Temple's bound for He₂H₃⁶⁺ as a piece of the face-centred cubic lattice

Nuclei 1–5, of charges 1, 1, 2, 1, 2, are fixed at (0,0,1), (1,0,0), (1,2,0), (2,1,0) and (3,1,1), in units of 2/√2. An electron in ℝ³, at distances r₁, …, r₅ from them, has H = −½Δ − 1/r₁ − 1/r₂ − 2/r₃ − 1/r₄ − 2/r₅ in atomic units. We enclose its ground energy E from a trial function's mean ⟨H⟩ and variance σ².

Bounds are rounded outwards (lower ones down, upper ones up), and gaps come from the printed numbers. Each basis's ⟨H⟩ and Eckart's numerator are rounded up, and ρ and Eckart's denominator down.

The point group is C₁, and no two sites are equivalent. The distances, which the sums use unrounded, are
site | to 1 | to 2 | to 3 | to 4 | to 5 | others' charge/distance, summed | ⟨H⟩ in its 1s orbital
1 | 0 | 2 | 3.46 | 3.46 | 4.47 | 1.81 | −2.28
2 | 2 | 0 | 2.83 | 2 | 3.46 | 2.28 | −2.72
3 | 3.46 | 2.83 | 0 | 2 | 3.46 | 1.72 | −3.72
4 | 3.46 | 2 | 2 | 0 | 2 | 2.79 | −3.15
5 | 4.47 | 3.46 | 3.46 | 2 | 0 | 1.59 | −3.59

If ρ is at most the next level, then ⟨(H−E)(H−ρ)⟩ ≥ 0, so E ≥ ⟨H⟩ − σ²/(ρ − ⟨H⟩) once ⟨H⟩ < ρ. Birman–Schwinger with N Sturmian shells on each of the 5 sites and a bounded tail certifies these floors under the first three levels:
N | lowest | second | third | time
2 | −6.73 | −6.73 | −4.58 | 30 ms
4 | −4.59 | −4.57 | −3.28 | 60 ms
6 | −4.04 | −3.95 | −3.12 | 0.3 s
8 | −3.90 | −3.77 | −3.06 | 1.3 s
9 | −3.868 | −3.729 | −3.042 | 3.2 s
So take ρ = −3.73.

Now give each site Gaussians with exponents 0.06×2.5ʲ, j = 0–31 for s, 1–10 for p, 1–6 for d and 2–4 for f; the interval integrals take 9.3 s. Temple uses the Ritz vector, and Lehmann's bound is Temple's maximized over the basis, which grows in j or in angular momentum, whichever gives the smaller σ². The split is the percentage of σ² within 0.08 of a site, from 0.08 to 0.8, and beyond 0.8 (uncertified).
basis | size | ⟨H⟩ | σ² ≤ | split | Temple | Lehmann | its gap/(−E)
s, j≤3 | 20 | −3.543 | 2.62 | 39/52/9 | none | none | –
sp, j≤3 | 65 | −3.585 | 2.42 | 41/52/7 | none | none | –
spd, j≤3 | 140 | −3.595 | 2.53 | 42/51/7 | none | none | –
spdf, j≤3 | 210 | −3.613 | 2.71 | 43/50/7 | none | none | –
spdf, j≤6 | 380 | −3.787 | 2.80 | 88/12/<1 | −52.91 | −48.79 | 1186%
spdf, j≤10 | 460 | −3.795 | 0.601 | 100/<1/<1 | −13.05 | −12.25 | 223%
spdf, j≤15 | 485 | −3.795 | 0.0635 | 100/<1/<1 | −4.78 | −4.73 | 25%
spdf, j≤20 | 510 | −3.7955 | 0.00651 | 99/<1/1 | −3.895 | −3.893 | 2.6%
spdf, j≤25 | 535 | −3.7955 | 0.000729 | 90/3/7 | −3.807 | −3.807 | 0.30%
spdf, j≤31 | 565 | −3.79558 | 0.000115 | 39/19/42 | −3.7974 | −3.7972 | 0.043%
In the last row Temple's bound is 0.000115/0.0656 ≈ 0.0018 under ⟨H⟩, and beats the Sturmian floor −3.868.

Raising the top exponent from 55879 to 5.5×10⁶ divides σ² by 9.8 and lifts Temple's bound by 0.89, while the unrounded ⟨H⟩ moves by 4×10⁻⁸. A missing cusp costs variance in proportion to (charge × ψ)² at the site. The best ψ has |ψ| = 0.0099 at {1}, |ψ| = 0.054 at {2}, |ψ| = 1.4 at {3}, |ψ| = 0.23 at {4} and |ψ| = 0.43 at {5}, which, counting every site, predicts shares of <1%, <1%, 91%, 1% and 8% (rounded to total 100%); within 0.08 of the sites, the row spdf, j≤15 has <1%, <1%, 90%, 1% and 9%.

Leaving out some of the 565 functions moves the two unrounded bounds as follows:
left out | ⟨H⟩ rises by | Lehmann falls by
j>10 | 4.0×10⁻⁵ | 8.4
exponents up to 0.15 | 5.8×10⁻⁶ | 0.00035
p | 0.0033 | 0.33
d | 0.00060 | 0.050
f | 3.8×10⁻⁵ | 0.0047
those on {1} | 1.3×10⁻⁵ | 0.0015
those on {2} | 0.00028 | 0.031
those on {3} | 0.13 | no bound is left
those on {4} | 0.0062 | 0.52
those on {5} | 0.010 | 0.033

The second level's floor from N = 6, −3.95, is under E itself and can't serve as ρ. With ρ = −3.77 from N = 8, Temple's last gap would be 0.0045 in place of 0.0018. Lehmann's method with two levels under ρ = −3.05 gives E ≥ −3.7958. Its floor for the second level, with the second Ritz value, puts that level in [−3.62765, −3.62746], which is [0.16793, 0.16834] above E. By Eckart's inequality, at most (⟨H⟩ − E)/(ρ − E) ≤ 0.00022/0.0658 ≤ 0.0034 of the last Ritz vector's squared norm lies outside the true state. Altogether −3.7958 ≤ E ≤ −3.79558.